Bottom of the lowest band, from local energies, in a base-centred orthorhombic lattice with space group Cmc2₁

A particle in the infinite continuum has H = −∇² + V, where

V = 2 C₁ + C₂ + 0.4 C₃
C₁ = cos x cos y
C₂ = cos x sin y sin z
C₃ = sin 2z

The coordinates are the phases bᵢ·r of the conventional cell's reciprocal basis, so ∇² = ∂x² + 1.5∂y² + 2∂z², with energies in units of ħ²b₁²/2m. Reciprocal vectors G = (h, j, l) have integer entries with h + j even, and |G|² = h² + 1.5j² + 2l². Bound the least energy E₀, which is measured from V's mean.

Bounds and percentage ranges are rounded outwards (lower limits down, upper ones up). Percentages come from the printed numbers.

Term by term V ≥ −(2×1 + 1×1 + 0.4×1) = −3.4, and subdividing the cell proves V ≥ v = −2.54. To improve on E₀ ≥ −2.54, write H = (∇ + ∇S)†·(∇ + ∇S) + ε, with S real and periodic. Here ε = V + ∇²S − |∇S|² is the local energy of exp(−S). The first term is nonnegative and annihilates exp(−S), so min ε ≤ E₀ ≤ max ε (Barta).

Build S from C₁, C₂ and C₃. Each symmetrized wave C below has −∇²C = tC, so its coefficient in ∇Cᵢ·∇Cⱼ is that in CᵢCⱼ times (tᵢ + tⱼ − t)/2.

wave | t | size at most
C₁ | 2.5 | 1
C₂ | 4.5 | 1
C₃ | 8 | 1
C₄ = cos 2x | 4 | 1
C₅ = cos x sin y cos z | 4.5 | 1
C₆ = cos 2y | 6 | 1
C₇ = sin 2y sin z | 8 | 1
C₈ = cos 2z | 8 | 1
C₉ = cos 2x cos 2y | 10 | 1
C₁₀ = cos x cos y sin 2z | 10.5 | 1
C₁₁ = cos 2x sin 2y sin z | 12 | 1
C₁₂ = cos 2x cos 2z | 12 | 1
C₁₃ = cos 2y cos 2z | 14 | 1
C₁₄ = cos 2x cos 2y cos 2z | 18 | 1
C₁₅ = cos x sin y cos 3z | 20.5 | 1
C₁₆ = cos 4z | 32 | 1

C₁² = 1/4 + (1/4) C₄ + (1/4) C₆ + (1/4) C₉, so |∇C₁|² = 5/8 + (1/8) C₄ − (1/8) C₆ − (5/8) C₉
C₁C₂ = (1/4) C₇ + (1/4) C₁₁, so ∇C₁·∇C₂ = −(1/8) C₇ − (5/8) C₁₁
C₁C₃ = C₁₀, so ∇C₁·∇C₃ = 0
C₂² = 1/8 + (1/8) C₄ − (1/8) C₆ − (1/8) C₈ − (1/8) C₉ − (1/8) C₁₂ + (1/8) C₁₃ + (1/8) C₁₄, so |∇C₂|² = 9/16 + (5/16) C₄ − (3/16) C₆ − (1/16) C₈ + (1/16) C₉ + (3/16) C₁₂ − (5/16) C₁₃ − (9/16) C₁₄
C₂C₃ = (1/2) C₅ − (1/2) C₁₅, so ∇C₂·∇C₃ = 2 C₅ + 2 C₁₅
C₃² = 1/2 − (1/2) C₁₆, so |∇C₃|² = 4 + 4 C₁₆

For S = s₁C₁ + s₂C₂ + s₃C₃, ε has mean −0.625 s₁² − 0.5625 s₂² − 4 s₃², and its terms include C₁ times 2 − 2.5 s₁, C₂ times 1 − 4.5 s₂ and C₃ times 0.4 − 8 s₃.

The coefficients 0.8, 2/9 and 0.05 would make ∇²S cancel V. Tuned for a term-by-term estimate, S = 0.72 C₁ + 0.22 C₂ + 0.05 C₃ gives
ε = −0.361225 + 0.2 C₁ + 0.01 C₂ − 0.079925 C₄ − 0.044 C₅ + 0.073875 C₆ + 0.0396 C₇ + 0.003025 C₈ + 0.320975 C₉ + 0.198 C₁₁ − 0.009075 C₁₂ + 0.015125 C₁₃ + 0.027225 C₁₄ − 0.044 C₁₅ − 0.01 C₁₆.
The waves add up to at most 1.0749 in size, so E₀ ≥ −1.437.

Tuned for the true minimum, S = 0.56 C₁ + 0.18 C₂ + 0.051 C₃ gives
ε = −0.224629 + 0.6 C₁ + 0.19 C₂ − 0.008 C₃ − 0.049325 C₄ − 0.03672 C₅ + 0.045275 C₆ + 0.0252 C₇ + 0.002025 C₈ + 0.193975 C₉ + 0.126 C₁₁ − 0.006075 C₁₂ + 0.010125 C₁₃ + 0.018225 C₁₄ − 0.03672 C₁₅ − 0.010404 C₁₆.
Subdivision proves −0.787 ≤ ε ≤ 0.63 everywhere.

Since min ε is concave in S, it can be maximized numerically, and then proved by subdivision. The listed waves join S in order of their terms' sizes in the last ε above. The shortfall is measured from the upper end of −0.4121 ≤ E₀ ≤ −0.4120, which Ritz's method and a Schur complement give in 499 fully symmetric functions (the ground state is positive, so it has that symmetry).

waves in S | rounded coefficients of C₁, C₂, C₃ | E₀ ≥ | relative shortfall | time
C₁, C₂ and C₃ | 0.56, 0.17, 0.051 | −0.782 | 90% | 76 ms
+ C₉, C₁₁ | 0.70, 0.19, 0.050 | −0.617 | 50% | 0.3 s
+ C₄, C₅, C₆ | 0.71, 0.20, 0.049 | −0.515 | 25% | 0.3 s
+ C₇, C₈, C₁₀, C₁₂, C₁₃, C₁₄, C₁₅, C₁₆ | 0.72, 0.21, 0.050 | −0.477 | 16% | 3.1 s
+ 16 more from the previous row's ε | 0.75, 0.22, 0.050 | −0.431 | 4.6% | 0.9 s

The dual of the first row minimizes the energy over densities subject only to the uncertainty relation ⟨−∇²⟩ ≥ (25/16) ⟨C₁⟩²/⟨5/8 + (1/8) C₄ − (1/8) C₆ − (5/8) C₉⟩ and those for other mixtures of C₁, C₂ and C₃. These means are uncertified:

mean of | relaxed density | ground state
C₁ | −0.49 | −0.35
C₂ | −0.15 | −0.05
C₃ | −0.23 | −0.05
−∇² | 0.45 | 0.37

Second-order perturbation theory gives −2²×(1/4)/2.5 − 1²×(1/8)/4.5 − 0.4²×(1/2)/8 ≈ −0.4378, which is provably too low, by 6.2% to 6.3% of |E₀|.